Building the Kantorovich potential of four electrons on 7 sites of a face-centred cubic lattice

A finite lattice model has four electrons, at most one per site. With coordinates in units of 1/√2, the sites are A (0,0,0), B (1,0,1), C (0,1,1), D (2,1,1), E (0,0,2), F (1,1,2), G (1,2,3). The softened Coulomb pair energy 300/√(r² + 9) is rounded to w = 95, 90, 87, 83, 75 at squared distances r² = 1, 2, 3, 4, 7. The mean occupations are ρ = A 0.8, B 0.8, C 0.4, D 0.4, E 0.8, F 0.4, G 0.4. A plan is a mixture of configurations (lists of occupied sites) with these means, and V is the least mean repulsion of any plan. No quantum state with these occupations has less.

The pair energies are
   B  C  D  E  F  G
A 95 95 87 90 87 75
B    95 95 95 95 83
C       90 95 95 87
D          87 95 87
E             95 87
F                95

Given any potential u on the sites, call a configuration's repulsion minus its sum of u its net energy. If c is the lowest of the 35 net energies, averaging gives V ≥ c + Σ u_i ρ_i. Start from the Hartree potential Σ_{j≠i} w_ij ρ_j, rounded: u = A 286, B 299, C 337, D 324, E 294, F 336, G 304. The lowest is CDFG, with c = 549 − 337 − 324 − 336 − 304 = −752, so V ≥ −752 + 1223.6 = 471.6.

If every lowest configuration has at most k electrons in a set S, but ρ(S) > k, raising u on S by δ gains δ(ρ(S) − k), until a fuller configuration ties. Each step scans many sets for an S with a large gain. It lists the configurations that are lowest, then one that ties with them soonest and its present net energy.
1. S = ABE has ρ = 2.4 but gets none from CDFG. ACDF has 1 there, at 549 − 286 − 337 − 324 − 336 = −734, so δ = 18. Now u = (304, 317, 337, 324, 312, 336, 304), c = −752, V ≥ 514.8.
2. S = ABE has ρ = 2.4 but gets at most 1 from ACDF, CDEF, CDFG. ADEF has 2 there, at 541 − 304 − 324 − 312 − 336 = −735, so δ = 17. Now u = (321, 334, 337, 324, 329, 336, 304), c = −769, V ≥ 538.6.
3. S = ABE has ρ = 2.4 but gets at most 2 from ACDF, ADEF, CDEF. ABEF has 3 there, at 557 − 321 − 334 − 329 − 336 = −763, so δ = 6. Now u = (327, 340, 337, 324, 335, 336, 304), c = −781, V ≥ 541.
4. S = C has ρ = 0.4 but gets none from ABEF, ABEG, ADEF. ACDE has 1 there, at 544 − 327 − 337 − 324 − 335 = −779, so δ = 2. Now u = (327, 340, 339, 324, 335, 336, 304), c = −781, V ≥ 541.8.
5. S = CFG has ρ = 1.2 but gets 1 from ABEF, ABEG, ACDE, ADEF, BCDE. ABCF has 2 there, at 562 − 327 − 340 − 339 − 336 = −780, so δ = 1. Now u = (327, 340, 340, 324, 335, 337, 305), c = −782, V ≥ 542.

The lowest configurations can now be mixed into ρ, and such a plan attains the bound:
probability | configuration | repulsion | sum of u
0.4 | ABEG | 95 + 90 + 75 + 95 + 83 + 87 = 525 | 1307
0.2 | ABCF | 95 + 95 + 87 + 95 + 95 + 95 = 562 | 1344
0.2 | ADEF | 87 + 90 + 87 + 87 + 95 + 95 = 541 | 1323
0.2 | BCDE | 95 + 95 + 95 + 90 + 95 + 87 = 557 | 1339
Hence V = 0.4·525 + 0.2·562 + 0.2·541 + 0.2·557 = 542, which is 69.36 below the mean field, Σ_{i<j} w_ij ρ_i ρ_j = 611.36. Relative to that 69.36, the gap was 101% initially, 39% after step 1, 1.4% after step 3 and 0.29% after step 4.

A state with this density exceeds V by its mean net energy above c. The next configurations are ABFG (3 above), ACDF (3 above), CDEF (3 above), ACEG (4 above), ADEG (4 above) and BCEG (4 above). So any state with this density, quantum or classical, whose repulsion is at most 542.3 has at least 90% of its probability on the nine lowest ones.